The 2pπ level of BH⁵⁺ at R = 3 bohr

An electron in ℝ³ has H = −½Δ − 5/r_A − 1/r_B in atomic units, with A and B fixed 3 apart. In ξ = (r_A+r_B)/3 and η = (r_B−r_A)/3, 2pπ has axial angular momentum m = 1, no node in ξ and no node in η. We enclose the 2pπ eigenvalue E.

Bounds are rounded outwards (lower ones down, upper ones up). Gaps and percentages come from the printed numbers, unless stated otherwise.

At R = 0 the level is the 2p state of charge 6, at −9/2. At large R, 2pπ becomes A's n = 2 parabolic state with n₁ = 0, n₂ = 0, at −25/8. The multipole series −25/8 − 1/R + 6/(25R³) estimates −3.4494, without proof.

With E = −(2/9)p², 2r_Ar_B(H−E) splits into
X = −∂(ξ²−1)∂ + 1/(ξ²−1) + p²(ξ²−1) − 18ξ on ξ > 1 and Y = −∂(1−η²)∂ + 1/(1−η²) + p²(1−η²) − 12η on |η| < 1.
Let α be X's lowest eigenvalue, and β Y's lowest. Both grow with p, and they cancel at the p of 2pπ. So any p and λ with α ≥ λ ≥ −β prove E ≥ −(2/9)p², and the reverse inequalities prove the reverse.

For a lower bound take p = 3.97 and λ = −4.8, and put ν = 18/2p = 900/397 and x = 7.94(ξ−1). Expand in Laguerre functions, f = √x e^(−x/2) Σ cₖLₖ⁽¹⁾(x), whose squared norms go as the binomials C(k+1,1). X is the diagonal 15.88(k+1) − ν(ν−1) − 18, plus D†D with D = x d/dx + x/2 − 503/397, minus 3.97/(x+15.88). D†D is a sum of squares that link neighbouring k. The last term is −1/4 plus more squares, since f²x/(x+15.88) is the minimum of (f−d)² + xd²/15.88 over a second series d with coefficients dₖ. Dropping the squares that reach k ≥ 2 can only lower X + 4.8. It leaves a diagonal tail ≥ 31.3 and this form, exact in the proof and rounded here:
−0.4423c₀² + 30.88c₁² + (0.7670c₀ + 2c₁)² + 0.25(c₀ − d₀)² + 0.5(c₁ − d₁)² + 0.03149(d₀ − d₁)².
Gaussian elimination, here and below on the exact form, gives the pivots 0.281 (d₀), 0.174 (c₀), 0.523 (d₁), 21.7 (c₁). Each negative one counts an eigenvalue under λ, and with no negative pivot, α ≥ −4.8.

On series Σ (2l+1)uₗPₗ⁽¹⁾(η) of associated Legendre functions, Y − 4.8 has the form Σ C(l+1,2)[(2l+1)(l²+l−16.8)uₗ² + 12(l+2)(uₗ−uₗ₊₁)² + 15.7609(l+2)(l+3)(uₗ−uₗ₊₂)²/(2l+3)]. Dropping the squares that reach l ≥ 7 leaves a tail ≥ 39.2 and this symmetric 6×6 band matrix:
l | diagonal | to l+1 | to l+2 | pivot
1 | 29.43 | −36 | −37.83 | 29.4
2 | 153.1 | −144 | −135.1 | 109
3 | 655.4 | −360 | −315.2 | 275
4 | 2105 | −720 | −601.8 | 646
5 | 4473 | −1260 | – | 1064
6 | 8741 | – | – | 1990
With no negative pivot, β ≥ 4.8 and E ≥ −(2/9)(3.97)² ≥ −3.503.

For an upper bound keep every square, but set the coefficients with k ≥ 2 or l ≥ 7 to zero, which can only raise α and β. At p = 3.93, λ = −4.85 and ν = 300/131, X + 4.85 gives
−0.6344c₀² + 30.17c₁² + (0.7901c₀ + 2c₁)² + 2(−0.2099c₁)² + 0.25(c₀ − d₀)² + 0.5(c₁ − d₁)² + 0.03181(d₀ − d₁)² + 0.09542d₁²,
which is about −0.45 at (d₀, c₀, d₁, c₁) = (10, 12, 0, −1), so α < −4.85. Y − 4.85 gives Σ C(l+1,2)[(2l+1)(l²+l−16.85)uₗ² + 12(l+2)(uₗ−uₗ₊₁)² + 15.4449(l+2)(l+3)(uₗ−uₗ₊₂)²/(2l+3)], which is about −1799 at (u₁, u₂, u₃, u₄, u₅, u₆) = (100, 55, 24, 9, 3, 1). So β < 4.85 and E < −3.432.

Keeping N Laguerre and L Legendre terms, and tuning p, gives these bounds on E. The spreads are the distances between the two bounds on α, and on β, at the true p.
N | L | α spread | β spread | lower | upper | gap/(−E) | time
0 | 0 | – | – | −11.4 | none | – | 6 ms
2 | 2 | 0.0002 | 16 | −9.14 | −2.76 | 185% | 8 ms
2 | 4 | 0.0002 | 4 | −4.57 | −3.38 | 34% | 8 ms
2 | 6 | 0.0002 | 0.1 | −3.474 | −3.449 | 0.72% | 8 ms
2 | 8 | 0.0002 | 0.0008 | −3.45100 | −3.45078 | 0.0064% | 7 ms
3 | 10 | 1×10⁻⁶ | 2×10⁻⁶ | −3.45079678 | −3.45079601 | 2.2×10⁻⁵% | 8 ms
4 | 12 | 2×10⁻⁸ | 3×10⁻⁹ | −3.4507960806 | −3.4507960762 | 1.3×10⁻⁷% | 8 ms
The first row, with no squares, solves 4p + 9/p − 81/p² = 28.25. With long cuts but one whole group of squares omitted, the bound is −6.69 without p²(1−η²) (94% too low), −4.23 without 12(1−η) (23% too low), −3.56 without D†D (3.2% too low) and −3.4568 without the differences of the dₖ (0.17% too low). The estimate −3.4494 was 0.040% too high.

Uncertified, the eigenfunctions of X and Y for 2pπ have ⟨ξ⟩ = 1.277, ⟨ξ²⟩ = 1.670, ⟨η⟩ = 0.748 and ⟨η²⟩ = 0.591. So ⟨1/r_A⟩ = (2/3)(1.277 + 0.748)/(1.670 − 0.591) = 1.25, ⟨1/r_B⟩ = (2/3)(1.277 − 0.748)/(1.670 − 0.591) = 0.327. Their unrounded values give ⟨−½Δ⟩ = 3.14 and, by the virial theorem, dE/dR = 0.10.

Changing the number of η nodes from 0, cuts that reach a gap of 0.01% before rounding give:
level | ξ, η nodes | p | N | L | E
2pπ | 0, 0 | 3.9 | 2 | 8 | [−3.4510, −3.4507]
3dπ | 0, 1 | 2.8 | 3 | 8 | [−1.7843, −1.7841]
4fπ | 0, 2 | 2.3 | 3 | 8 | [−1.1703, −1.1701]
5gπ | 0, 3 | 1.8 | 4 | 9 | [−0.75242, −0.75240]
6hπ | 0, 4 | 1.5 | 5 | 9 | [−0.51110, −0.51107]